Making a bootstrap see the offset charge of a loop of three Josephson junctions

Superconducting islands 1 and 2 and the ground, 0, are joined by the junctions 1–0, 1–2 and 2–0. A junction of the default area, 1, has capacitance C and Josephson energy 0.5, in units of e²/2C. H = 4(n − g)ᵀc⁻¹(n − g) + V, where c is the capacitance matrix in units of C, nⱼ = −i ∂/∂φⱼ counts Cooper pairs, with no cut-off, the offset charges are g = (0.4, 0.5), and
  V = −0.5 cos φ₁ − 0.5 cos φ₂ − 0.5 cos(φ₁ − φ₂).
Bound the ground energy E₀.

Bounds, including those on the charging energy, ε and the shift, are rounded outwards (lower ones down, upper ones up). Gaps and percentages come from the printed numbers.

Here c = [2, −1; −1, 2], so the charging energy at g = 0 is (8n₁² + 8n₁n₂ + 8n₂²)/3. With the offsets it is (200n₁² + 200n₁n₂ + 200n₂² − 260n₁ − 280n₂ + 122)/75. With uⱼ = exp(iφⱼ), n − g has the same commutators as n, so squares alone can't prove more than the ground energy at g = 0. But charges are integers, which makes each of these products P nonnegative:
  n₁(n₁ − 1), n₂(n₂ − 1), (n₁ + n₂)(n₁ + n₂ − 1), (n₁ − n₂)(n₁ − n₂ + 1)

Subtracting
  0.7n₁(n₁ − 1) + 1.2n₂(n₂ − 1)
leaves the charging energy (295n₁² + 400n₁n₂ + 220n₂² − 415n₁ − 380n₂ + 244)/150, which is at least 0.4615 for all real n. Its offset can only raise the energy, so E₀ ≥ 0.4615 + min ε, where ε is the local energy of any exp F under (59n₁² + 80n₁n₂ + 44n₂²)/30 + V. Take
  F = 0.18 cos φ₁ + 0.28 cos φ₂ + 0.47 cos(φ₁ − φ₂)
  ∂₁F = −0.18 sin φ₁ − 0.47 sin(φ₁ − φ₂)
  ∂₂F = −0.28 sin φ₂ + 0.47 sin(φ₁ − φ₂)
  ε = (−104419 − 98128 cos φ₁ − 85748 cos φ₂ + 19116 cos 2φ₁ + 40320 cos(φ₁ + φ₂) − 124120 cos(φ₁ − φ₂) + 34496 cos 2φ₂ + 32148 cos(2φ₁ − φ₂) + 10528 cos(φ₁ − 2φ₂) + 50807 cos(2φ₁ − 2φ₂))/600000
A sum of squares proves ε ≥ −0.53, so E₀ ≥ −0.0685. On the charge states (−1, 1), (0, 0), (0, 1), (1, 0), (1, 1),
  H = [302/75, −0.25, −0.25, 0, 0; −0.25, 122/75, −0.25, −0.25, 0; −0.25, −0.25, 0.56, −0.25, −0.25; 0, −0.25, −0.25, 62/75, −0.25; 0, 0, −0.25, −0.25, 182/75],
and the vector (0.09, 0.32, 1, 0.65, 0.19) gives E₀ ≤ 0.250.

Level L imposes ⟨O†O⟩ ≥ 0 on products of up to L of V's exponentials, or up to L − 1 and one charge, and ⟨O†PO⟩ ≥ 0 on products of up to L − 1. The duals are checked exactly. The gap is the distance to the best upper bound, relative to the shift E₀(g) − E₀(0) ≈ 0.370.

L | free moments | lower bound without P | with P | gap | seconds
1 | 20 | −0.31 | −0.06 | 0.72 | 0.03
2 | 98 | −0.1671 | 0.1972 | 0.026 | 0.5
3 | 248 | −0.16362 | 0.20649 | 6.5×10⁻⁴ | 8

A trial state with all |nⱼ| ≤ 15 gives E₀ ≤ 0.20673. At g = 0, the last bound without P and a similar trial state put E₀(0) in [−0.16362, −0.16359], so the shift lies in [0.37008, 0.37035]. At level 2 the heaviest term with P is about 1.1 O†PO, with P = n₂(n₂ − 1) and O ≈ 1 + 0.1u₁ − 0.1u₂ − 0.1u₂⁻¹ − 0.1u₁⁻¹ − 0.1u₁u₂⁻¹, rounded to tenths and without any smaller terms.

kept at level 2 (selected cases) | lower bound | part of the full gain
no P | −0.1671 | 0%
only ⟨P⟩ ≥ 0 | 0.0879 | 70.0%
only single islands' P | 0.1880 | 97.5%
only P = n₁(n₁ − 1) | 0.0714 | 65.5%
only P = n₂(n₂ − 1) | 0.1176 | 78.1%
only P = (n₁ + n₂)(n₁ + n₂ − 1) | −0.1509 | 4.4%
everything | 0.1972 | 100%

The last optimum without P has ⟨n⟩ = g, and its least ⟨P⟩ is ⟨n₂(n₂ − 1)⟩ = −0.20, which no integer charge allows.

As the first offset varies:

g₁ | E₀, from level 2 and a trial state
0 | [0.2062, 0.2134]
0.1 | [0.1972, 0.2068]
0.2 | [0.185, 0.197]
0.3 | [0.185, 0.197]